Two bosons and an impurity in a one-dimensional trap

Two identical bosons A of mass 3 and an atom B of mass 4 move on a continuous line, each in a harmonic trap with ħ = ω = 1. Pairs repel by gδ(x − x′), with g(AA) = 0.5 and g(AB) = 1. E is the second level of even parity of the internal motion, without the centre of mass's ½.

Bounds are rounded outwards (lower ones down, upper ones up). Gaps come from the printed numbers.

In mass-scaled coordinates this is a plane oscillator, where a pair of reduced mass μ makes a δ line of strength γ = g√μ: 0.5√(3/2) = 0.61237 for AA and 1√(12/7) = 1.3093 for AB. Each ordering fills a wedge of angle φ, with cos²φ = (3/2) × (12/7)/3² = 2/7 (57.688°) for AAB and cos²φ = (12/7) × (12/7)/4² = 9/49 (64.623°) for ABA. Free levels are 1, 3, 3, 5, 5, 5, 7, 7, …, and hard cores on all three pairs give 1 + 180°/57.688° in AAB, so 3 ≤ E ≤ 4.121.

In the free states with (2, 0) and (0, 2) quanta along and across AA, √π V = 0.61237 × [[1, 0], [0, 1/2]] + 2 × 1.3093 × [[33/98, 15/49], [15/49, 27/49]] ≈ [[1.494, 0.802], [0.802, 1.749]], with eigenvalues 0.809 and 2.434, so first order estimates 3 + 0.809/√π = 3.456.

Weinstein weakens each line by letting it act on only n Hermite modes. With G their free resolvent, each negative eigenvalue of 1/γ + G(ε) is a level lifted above ε. Take ε = 3.11 and the mode exp(−x²/2), which leaves 2.61 for the motion across. On one line G = Γ(−1.055)/2Γ(−0.555) = −2.4866. Between lines √π G = Σⱼ C(2j, j) 4⁻ʲ cos²ʲφ/(2j + 1 − ε):
AA and AB: −1/2.11 − (1/7)/0.11 + (3/98)/1.89 + (5/686)/3.89 + (5/2744)/5.89 + …, so the whole series gives G = −0.9897
AB and the other AB: −1/2.11 − (9/98)/0.11 + (243/19208)/1.89 + 0.00194/3.89 + 0.000311/5.89 + …, so G = −0.7343.
On AA and the normalized sum of the AB modes (whose coupling to AA gains √2), 1/γ + G = [[1.6330 − 2.4866, −1.3996], [−1.3996, 0.7638 − 2.4866 − 0.7343]], with eigenvalues −3.27 and −0.042. Of three free levels under 3.11, one can stay, so E ≥ 3.11. At 3.16, [[−0.042, −1.067], [−1.067, −1.492]] lifts one of three, too few.

Rayleigh–Ritz with polynomials in each wedge's polar coordinates gives upper bounds. Gaps are relative to the shift from 3, about 0.326.
n | trial functions | lower | upper | gap | time
1 | 6 | 3.11 | 4.05 | 288% | 70 ms
2 | 15 | 3.3255 | 3.3324 | 2.1% | 80 ms
4 | 45 | 3.325837 | 3.325869 | 0.0098% | 90 ms
8 | 91 | 3.3258585 | 3.3258634 | 0.0015% | 0.11 s
16 | 191 | 3.3258620 | 3.3258634 | 0.00043% | 0.21 s
32 | 305 | 3.32586293 | 3.32586332 | 0.00012% | 0.50 s
So 3.32586293 ≤ E ≤ 3.32586332. Eight modes give 3.183 without AA (whose trial ⟨V⟩ is 0.127) and 3.163 without AB (whose trial ⟨V⟩ is 0.095).

The same methods enclose the other low levels of this symmetry.
level | free | bounds (lower at n = 8) | all cores hard
lowest | 1 | [2.1589, 2.1600] | 1 + 180°/64.623° ≈ 3.785 in ABA
third | 3 | [3.9970, 3.9995] | 3 + 180°/64.623° ≈ 5.785 in ABA
fourth | 5 | [5.275092, 5.275101] | 3 + 180°/57.688° ≈ 6.120 in AAB
fifth | 5 | [5.488213, 5.488222] | 1 + 360°/57.688° ≈ 7.240 in AAB
sixth | 5 | [5.8892, 5.8933] | 5 + 180°/64.623° ≈ 7.785 in ABA

Scaling all couplings:
g(AA), g(AB) | lower at n = 16 | upper
0.05, 0.1 | 3.0441455 | 3.0441456
0.25, 0.5 | 3.1922777 | 3.1922784
1, 2 | 3.4878882 | 3.4878888
5, 10 | 3.8069300 | 3.8069379